Three charges in a plane, odd under reflection: a lower bound from the local energy, built term by term

Particles 1 and 2 move in the xy plane with masses 1 and 2 and charges −1 and −1, around a fixed particle 3 of charge 2. The distances of 1 and 2 from 3 are a and b, and from each other u. Throughout, ∇² stands for Σ∇ᵢ²/mᵢ and ∇f·∇g for Σ∇ᵢf·∇ᵢg/mᵢ, summed over the moving particles. E is the lowest level with orbital angular momentum 0 whose spatial wave function is odd under y → −y. In units with ħ = 1, in which the Coulomb energy of unit charges at unit distance is 1,
  H = −∇²/2 + V, with V = −2/a − 2/b + 1/u.
A large variational calculation gives E ≈ −2.04508 (computed), and the continuum for this symmetry starts at −16/9 (the symmetry rules out s orbitals). The task is to prove a lower bound without a basis set.

The configurations are |a − b| ≤ u ≤ a + b. The cosines of the triangle's angles at 1, 2 and 3 are c₁ = (a² + u² − b²)/(2au), c₂ = (b² + u² − a²)/(2bu) and c = (a² + b² − u²)/(2ab). The Cartesian coordinates x₁, y₁, x₂, y₂ are measured from 3. The lowest state is unique and has no nodes beyond those that its symmetry forces, so it is χ times a function of a, b and u, where χ = x₁y₂ − y₁x₂. As ∇²χ = 0, ∇²(χf) = χΔf, where Δf = ∇²f + 2∇χ·∇f/χ. Then
  |∇a|² = 1, |∇b|² = 1/2, |∇u|² = 3/2, ∇a·∇b = 0, ∇a·∇u = c₁, ∇b·∇u = c₂/2, Δa = 3/a, Δb = 3/(2b), Δu = 9/(2u).

The local energy of φ = χ exp(−S) is
  W = Hφ/φ = V + ΔS/2 − |∇S|²/2.
For any state ψ of this form, integration by parts gives ⟨ψ|H − W|ψ⟩ = ∫|∇ψ − ψ∇φ/φ|²/2 ≥ 0, so E ≥ inf W (Barta's inequality). Here S must be finite inside the region. It may have cusps, but no kink across a surface, which would add a delta function to W. W is concave in the coefficients of S, so optimizing them is a convex problem with one constraint for each configuration, and only a few constraints are active. Adding a multiple of f to S changes W at the rate Δf/2 − ∇S·∇f. It can raise the best bound by at most its coefficient times the sum of these rates, weighted by the active constraints' Lagrange multipliers. Limits are for ε → 0⁺. Where W diverges, the constraint is that its leading coefficient is not negative, and the rates are those of that coefficient. The rates use the printed coefficients. Multipliers and optimized values are only computed. The multipliers add up to 1, apart from those where W diverges, and negligible ones are left out. “Proved” means that W ≥ the bound, with its denominators cleared, was verified rigorously for all configurations by Bernstein subdivision. Proved bounds are rounded down, and the gaps and their percentages come from the bounds and E as printed.

Start with S = αa + βb + γu, for which
  W = (3α − 4)/(2a) + (3β − 8)/(4b) + (9γ + 4)/(4u) − α²/2 − β²/4 − 3γ²/4 − αγc₁ − βγc₂/2.
With γ = 0, β = 2.67 and α = 1.34, E ≥ −2.69 is proved, which leaves a gap of 0.64 to the computed E.
At the optimum, the active constraints are:
  (1) a = 1/ε + 1, b = 1, u = 1/ε (particle 1 far away, in line on the same side of 3): W → −α²/2 − αγ − β²/4 + βγ/2 − 3γ²/4 + 3β/4 − 2, multiplier 1
  (2) a = ε, b = 1 + ε, u = 1 (particle 1 at 3, in line on the same side of 3): εW → 3α/2 − 2, multiplier 0.89
  (3) a = 1 + ε, b = ε, u = 1 (particle 2 at 3, in line on the same side of 3): εW → 3β/4 − 2, multiplier 0.78
Constraint (1) lies on a = 1/ε + ℓ, b = ℓ, u = 1/ε for some ℓ, where
  W → (3β − 8)/(4ℓ) − (α + γ)²/2 − (β − γ)²/4.

Each new term comes from a scan of simple ones, with constants sized from the variational wave function. Every candidate in turn is added, with all the coefficients roughly optimized, and one is picked by how much of the gap it closes, with a penalty for a long Δf. The other candidates shown are sampled afterwards, favouring those that gain, but leaving out any that beat it or nearly tie. Pairs of the candidates shown are tried too, though some may be skipped. A pair is kept only if it looks clearly better than those tried that include the term picked and have no tiny coefficient. The search also tries dropping a term that it added earlier, or changing any constant in it. These tries are reported only when they are adopted.

Round 1. About 170 candidates are tried for a term δf, including these:
  f = a²/(3 + b + u), Δf = 8/(3 + b + u) − 3a²/(2b(3 + b + u)²) − 9a²/(2u(3 + b + u)²) − 4ac₁/(3 + b + u)² + 2a²(2 + c₂)/(3 + b + u)³.
  f = a²/(10 + b + u)², Δf = 8/(10 + b + u)² − 3a²/(b(10 + b + u)³) − 9a²/(u(10 + b + u)³) − 8ac₁/(10 + b + u)³ + 6a²(2 + c₂)/(10 + b + u)⁴.
  f = ab/(a + b), Δf = 3a/(2b(a + b)) + 3b/(a(a + b)) − 5a/(2(a + b)²) − 5b/(a + b)² + 3ab/(a + b)³.
One more from the sample is left out, because its weighted sum of rates is unreliable.
With all the coefficients optimized again:
  f | rates at (1), (2), (3) | weighted sum | best δ | bound
  a²/(3 + b + u) | −2.1, 0, −0.047 | −2.1 | no gain (meaning under about 1% of what is left to gain)
  a²/(10 + b + u)² | 0, 0, −0.0011 | −0.00086 | no gain
  ab/(a + b) | −0.59, 1.5, 0.75 | 1.3 | 0.30 | −2.36
Keep ab/(a + b), so that S = αa + βb + γu + δab/(a + b).
With δ = 0.3, γ = 0, β = 2.37 and α = 1.08, E ≥ −2.37 is proved, which leaves a gap of 0.32.
At the optimum, the active constraints are:
  (1) a = 1/ε² + 1/ε, b = 1/ε, u = 1/ε² (both far away, in line on the same side of 3): W → −α²/2 − αγ − β²/4 + βγ/2 − βδ/2 − 3γ²/4 + γδ/2 − δ²/4, multiplier 0.67
  (2) a = 1/ε², b = 1/ε, u = 1/ε² + 1/ε (both far away, in line on opposite sides of 3): W → −α²/2 − αγ − β²/4 − βγ/2 − βδ/2 − 3γ²/4 − γδ/2 − δ²/4, multiplier 0.33
  (3) a = 1 + ε, b = ε, u = 1 (particle 2 at 3, in line on the same side of 3): εW → 3β/4 + 3δ/4 − 2, multiplier 1.3
  (4) a = 0.61ε, b = ε, u = 1.61ε (both at 3, in line on opposite sides of 3): the coefficient of 1/ε in W, multiplier 0.44

Round 2. About 170 candidates are tried for a term ηf, including these:
  f = 1/(10 + a + b), Δf = −3/(a(10 + a + b)²) − 3/(2b(10 + a + b)²) + 3/(10 + a + b)³.
  f = ln(3 + b² + u²), Δf = 2(24 + a² + 6b² + 4u²)/(3 + b² + u²)².
  f = ln(0.3 + b), Δf = 3/(2b(0.3 + b)) − 1/(2(0.3 + b)²).
  f = (b − u)²/(10 + a)², Δf = 3(b − u)/(b(10 + a)²) − 9(b − u)/(u(10 + a)²) + 2(2 − c₂)/(10 + a)² − 6(b − u)²/(a(10 + a)³) + 8c₁(b − u)/(10 + a)³ + 6(b − u)²/(10 + a)⁴.
  f = a/(10 + b + u), Δf = 3/(a(10 + b + u)) − 3a/(2b(10 + b + u)²) − 9a/(2u(10 + b + u)²) − 2c₁/(10 + b + u)² + 2a(2 + c₂)/(10 + b + u)³.
  f = (b − u)²/(3 + a)², Δf = 3(b − u)/(b(3 + a)²) − 9(b − u)/(u(3 + a)²) + 2(2 − c₂)/(3 + a)² − 6(b − u)²/(a(3 + a)³) + 8c₁(b − u)/(3 + a)³ + 6(b − u)²/(3 + a)⁴.
With all the coefficients optimized again:
  f | rates at (1), (2), (3), (4) | weighted sum | best η | bound
  1/(10 + a + b) | 0, 0, −0.0062, −0.032 | −0.022 | −25 | −2.20
  ln(3 + b² + u²) | 0, 0, 0, 0 | 0 | no gain
  ln(0.3 + b) | 0, 0, 2.5, 2.5 | 4.4 | 0.053 | −2.34
  (b − u)²/(10 + a)² | 0, 0, −0.012, 0 | −0.016 | no gain
  a/(10 + b + u) | 0, 0, −0.0062, 0.25 | 0.10 | 2.4 | −2.27
  (b − u)²/(3 + a)² | 0, 0, −0.094, 0 | −0.12 | no gain
Keep 1/(10 + a + b), so that S = αa + βb + γu + δab/(a + b) + η/(10 + a + b).
With η = −30, δ = 0.52, γ = −0.04, β = 2.15 and α = 0.82, E ≥ −2.208 is proved, which leaves a gap of 0.16.
At the optimum, the active constraints are:
  (1) a = 6.3, b = 0.55, u = 5.75 (in line on the same side of 3): multiplier 0.52
  (2) a = 0.83, b = 0.71, u = 1.54 (in line on opposite sides of 3): multiplier 0.48
  (3) a = 1/ε + ε, b = ε, u = 1/ε (particle 2 at 3, particle 1 far away, in line on the same side of 3): εW → 3β/4 + 3δ/4 − 2, multiplier 0.11
  (4) a = ε, b = 1/ε + ε, u = 1/ε (particle 1 at 3, particle 2 far away, in line on the same side of 3): εW → 3α/2 + 3δ/2 − 2, multiplier 0.0081

Round 3. About 170 candidates are tried for a term ζf, including these:
  f = a²/(1 + b + u), Δf = 8/(1 + b + u) − 3a²/(2b(1 + b + u)²) − 9a²/(2u(1 + b + u)²) − 4ac₁/(1 + b + u)² + 2a²(2 + c₂)/(1 + b + u)³.
  f = (a − b)/(1 + a + b), Δf = 3/(a(1 + a + b)) − 3/(2b(1 + a + b)) − 3(a − b)/(a(1 + a + b)²) − 3(a − b)/(2b(1 + a + b)²) − 1/(1 + a + b)² + 3(a − b)/(1 + a + b)³.
  f = (b − u)²/(10 + b + u)², Δf = 3(b − u)/(b(10 + b + u)²) − 9(b − u)/(u(10 + b + u)²) + 2(2 − c₂)/(10 + b + u)² − 3(b − u)²/(b(10 + b + u)³) − 9(b − u)²/(u(10 + b + u)³) + 8(b − u)/(10 + b + u)³ + 6(2 + c₂)(b − u)²/(10 + b + u)⁴.
  f = a/(10 + b + u).
  f = bu/(a + b + u), Δf = −(a⁴ − 8a²b² + 2a²bu − 4a²u² − 9ab³ − 3au³ − 2b⁴ + 4b³u + 4b²u²)/(2abu(a + b + u)²).
  f = (a − b)²/(1 + u), Δf = 6(a − b)/(a(1 + u)) − 3(a − b)/(b(1 + u)) + 3/(1 + u) − 9(a − b)²/(2u(1 + u)²) + 2(a − b)(c₂ − 2c₁)/(1 + u)² + 3(a − b)²/(1 + u)³.
  f = 1/(1 + a + b), Δf = −3/(a(1 + a + b)²) − 3/(2b(1 + a + b)²) + 3/(1 + a + b)³.
With all the coefficients optimized again:
  f | rates at (1), (2), (3), (4) | weighted sum | best ζ | bound
  a²/(1 + b + u) | −1.8, 0.63, −0.75, 0 | −0.72 | −0.13 | −2.152
  (a − b)/(1 + a + b) | −0.012, 0.27, 0, 0 | 0.12 | 0.13 | −2.195
  (b − u)²/(10 + b + u)² | 0.031, −0.0019, 0, 0 | 0.015 | 0.93 | −2.193
  a/(10 + b + u) | −0.063, 0.057, 0, 0 | −0.0054 | −0.97 | −2.199
  bu/(a + b + u) | −0.0085, −0.26, 0.38, −0.38 | −0.090 | −0.19 | −2.188
  (a − b)²/(1 + u) | −1.7, 0.66, −1.5, −3 | −0.76 | −0.15 | −2.121
  1/(1 + a + b) | 0.014, 0.013, 0, 0 | 0.014 | no gain
Keep (a − b)²/(1 + u), so that S = αa + βb + γu + δab/(a + b) + η/(10 + a + b) + ζ(a − b)²/(1 + u).
With ζ = −0.15, η = −30, δ = 0.11, γ = −0.12, β = 2.26 and α = 0.93, E ≥ −2.123 is proved, which leaves a gap of 0.078.
At the optimum, the active constraints are:
  (1) a = 2.77, b = 0.6, u = 2.67 (74° apart as seen from 3): multiplier 0.83
  (2) a = 0.83, b = 0.55, u = 1.38 (in line on opposite sides of 3): multiplier 0.17
  (3) a = ε + ε², b = ε², u = ε (both at 3, in line on the same side of 3): ε²W → 3β/4 + 3δ/4 − 3η/400 − 2, multiplier 0.059
  (4) a = ε², b = ε + ε², u = ε (both at 3, in line on the same side of 3): ε²W → 3α/2 + 3δ/2 − 3η/200 − 2, multiplier 0.053
  (5) a = ε, b = 1/ε + ε, u = 1/ε (particle 1 at 3, particle 2 far away, in line on the same side of 3): εW → 3α/2 + 3δ/2 − 3ζ − 2, multiplier 0.023

Round 4. About 170 candidates are tried for a term κf, including these:
  f = ab/(2 + a + b + u), Δf = 3a/(2b(2 + a + b + u)) + 3b/(a(2 + a + b + u)) − a(5 + 2c₂)/(2(2 + a + b + u)²) − 9ab/(2u(2 + a + b + u)²) − b(5 + 2c₁)/(2 + a + b + u)² + 2ab(3 + 2c₁ + c₂)/(2 + a + b + u)³.
  f = (a − b)²/(1 + a + b), Δf = 6(a − b)/(a(1 + a + b)) − 3(a − b)/(b(1 + a + b)) + 3/(1 + a + b) − 3(a − b)²/(a(1 + a + b)²) − 3(a − b)²/(2b(1 + a + b)²) − 2(a − b)/(1 + a + b)² + 3(a − b)²/(1 + a + b)³.
  f = au/(a + u), Δf = (9a⁴ + 7a³u − 4ab²u + 6au³ + 6u⁴)/(2au(a + u)³).
  f = (b − u)²/(3 + b + u)², Δf = 3(b − u)/(b(3 + b + u)²) − 9(b − u)/(u(3 + b + u)²) + 2(2 − c₂)/(3 + b + u)² − 3(b − u)²/(b(3 + b + u)³) − 9(b − u)²/(u(3 + b + u)³) + 8(b − u)/(3 + b + u)³ + 6(2 + c₂)(b − u)²/(3 + b + u)⁴.
  f = ln(30 + b² + u²), Δf = 2(240 + a² + 6b² + 4u²)/(30 + b² + u²)².
  f = ln(1 + u), Δf = 9/(2u(1 + u)) − 3/(2(1 + u)²).
  f = a²/(1 + b + u).
With all the coefficients optimized again:
  f | rates at (1), (2), (3), (4), (5) | weighted sum | best κ | bound
  ab/(2 + a + b + u) | −0.071, 0.049, 0, 0, 0.75 | −0.033 | −0.54 | −2.108
  (a − b)²/(1 + a + b) | 0.19, 0.73, 0, 0, −4.5 | 0.18 | 0.072 | −2.112
  au/(a + u) | −0.071, 0.16, 0, 1.5, 1.5 | 0.082 | 0.25 | −2.110
  (b − u)²/(3 + b + u)² | 0.056, −0.022, 0, 0, 0 | 0.043 | 0.72 | −2.097
  ln(30 + b² + u²) | 0.052, 0.0065, 0, 0, 0 | 0.044 | 0.75 | −2.095
  ln(1 + u) | −0.023, −0.39, 0, 0, 0 | −0.085 | −0.18 | −2.110
  a²/(1 + b + u) | −0.29, 0.71, 0, 0, 0 | −0.12 | −0.073 | −2.115
Keep ln(30 + b² + u²), so that S = αa + βb + γu + δab/(a + b) + η/(10 + a + b) + ζ(a − b)²/(1 + u) + κ ln(30 + b² + u²).
With κ = 0.8, ζ = −0.17, η = −34, δ = 0.11, γ = −0.25, β = 2.22 and α = 0.888, E ≥ −2.098 is proved, which leaves a gap of 0.053.
At the optimum, the active constraints are:
  (1) a = 3.73, b = 0.73, u = 3.88 (96° apart as seen from 3): multiplier 0.59
  (2) a = 2.06, b = 0.64, u = 1.86 (63° apart as seen from 3): multiplier 0.36
  (3) a = 0.35, b = 0.29, u = 0.64 (in line on opposite sides of 3): multiplier 0.05
  (4) a = 1/ε + ε, b = ε, u = 1/ε (particle 2 at 3, particle 1 far away, in line on the same side of 3): εW → 3β/4 + 3δ/4 − 3ζ/2 − 2, multiplier 0.22
  (5) a = ε + ε², b = ε², u = ε (both at 3, in line on the same side of 3): ε²W → 3β/4 + 3δ/4 − 3η/400 − 2, multiplier 0.012
  (6) a = 0.14ε, b = ε, u = 1.14ε (both at 3, in line on opposite sides of 3): the coefficient of 1/ε in W, multiplier 0.0093

Round 5. Try other constants in the term 1/(10 + a + b), written as 1/(k + a + b):
  k = 2: −2.094
  k = 5: −2.085
  k = 30: −2.151
  k = 50: −2.176
Keep k = 5, so that S = αa + βb + γu + δab/(a + b) + η/(5 + a + b) + ζ(a − b)²/(1 + u) + κ ln(30 + b² + u²).
With κ = 0.7, ζ = −0.16, η = −8, δ = 0.07, γ = −0.228, β = 2.31 and α = 0.951, E ≥ −2.087 is proved, which leaves a gap of 0.042.
At the optimum, the active constraints are:
  (1) a = 1.82, b = 0.52, u = 1.66 (64° apart as seen from 3): multiplier 0.55
  (2) a = 4.54, b = 0.58, u = 4.84 (118° apart as seen from 3): multiplier 0.37
  (3) a = 0.53, b = 2.8, u = 3.31 (163° apart as seen from 3): multiplier 0.04
  (4) a = 0.6, b = 0.7, u = 1.3 (in line on opposite sides of 3): multiplier 0.04
  (5) a = ε², b = ε + ε², u = ε (both at 3, in line on the same side of 3): ε²W → 3α/2 + 3δ/2 − 3η/50 − 2, multiplier 0.034

Round 6. About 160 candidates are tried for a term νf, including these:
  f = a²/(10 + a), Δf = 8/(10 + a) − 7a/(10 + a)² + 2a²/(10 + a)³.
  f = ln(3 + b² + u²).
  f = (a − b)/(1 + u), Δf = 3/(a(1 + u)) − 3/(2b(1 + u)) − 9(a − b)/(2u(1 + u)²) + (c₂ − 2c₁)/(1 + u)² + 3(a − b)/(1 + u)³.
  f = ln(3 + u²), Δf = 12/(3 + u²) − 6u²/(3 + u²)².
With all the coefficients optimized again:
  f | rates at (1), (2), (3), (4), (5) | weighted sum | best ν | bound
  a²/(10 + a) | 0.058, −0.21, 0.25, 0.25, 0 | −0.026 | −0.11 | −2.083
  ln(3 + b² + u²) | 0.59, −0.41, −0.74, −0.16, 0 | 0.14 | 0.095 | −2.076
  (a − b)/(1 + u) | −0.24, 0.059, 0.31, 0.58, 1.5 | −0.024 | no gain
  ln(3 + u²) | 0.50, −0.43, −0.82, −0.17, 0 | 0.076 | 0.092 | −2.081
Keep ln(3 + b² + u²), so that S = αa + βb + γu + δab/(a + b) + η/(5 + a + b) + ζ(a − b)²/(1 + u) + κ ln(30 + b² + u²) + ν ln(3 + b² + u²).
With ν = 0.1, κ = 0.9, ζ = −0.173, η = −8.7, δ = 0.06, γ = −0.311, β = 2.266 and α = 0.932, E ≥ −2.078 is proved, which leaves a gap of 0.033.
The search went further, but those steps are left out, as each gained little or was not proved.

In all, S = 0.932a + 2.266b − 0.311u + 0.06ab/(a + b) − 8.7/(5 + a + b) − 0.173(a − b)²/(1 + u) + 0.9 ln(30 + b² + u²) + 0.1 ln(3 + b² + u²)
gives E ≥ −2.078. The gap is 5.1% of the first one, and 12% of the binding energy. Optimized, all the terms give −2.076, and leaving out one that was added earlier would give:
  without ab/(a + b): −2.082
  without 1/(5 + a + b): −2.36
  without (a − b)²/(1 + u): −2.159
  without ln(30 + b² + u²): −2.113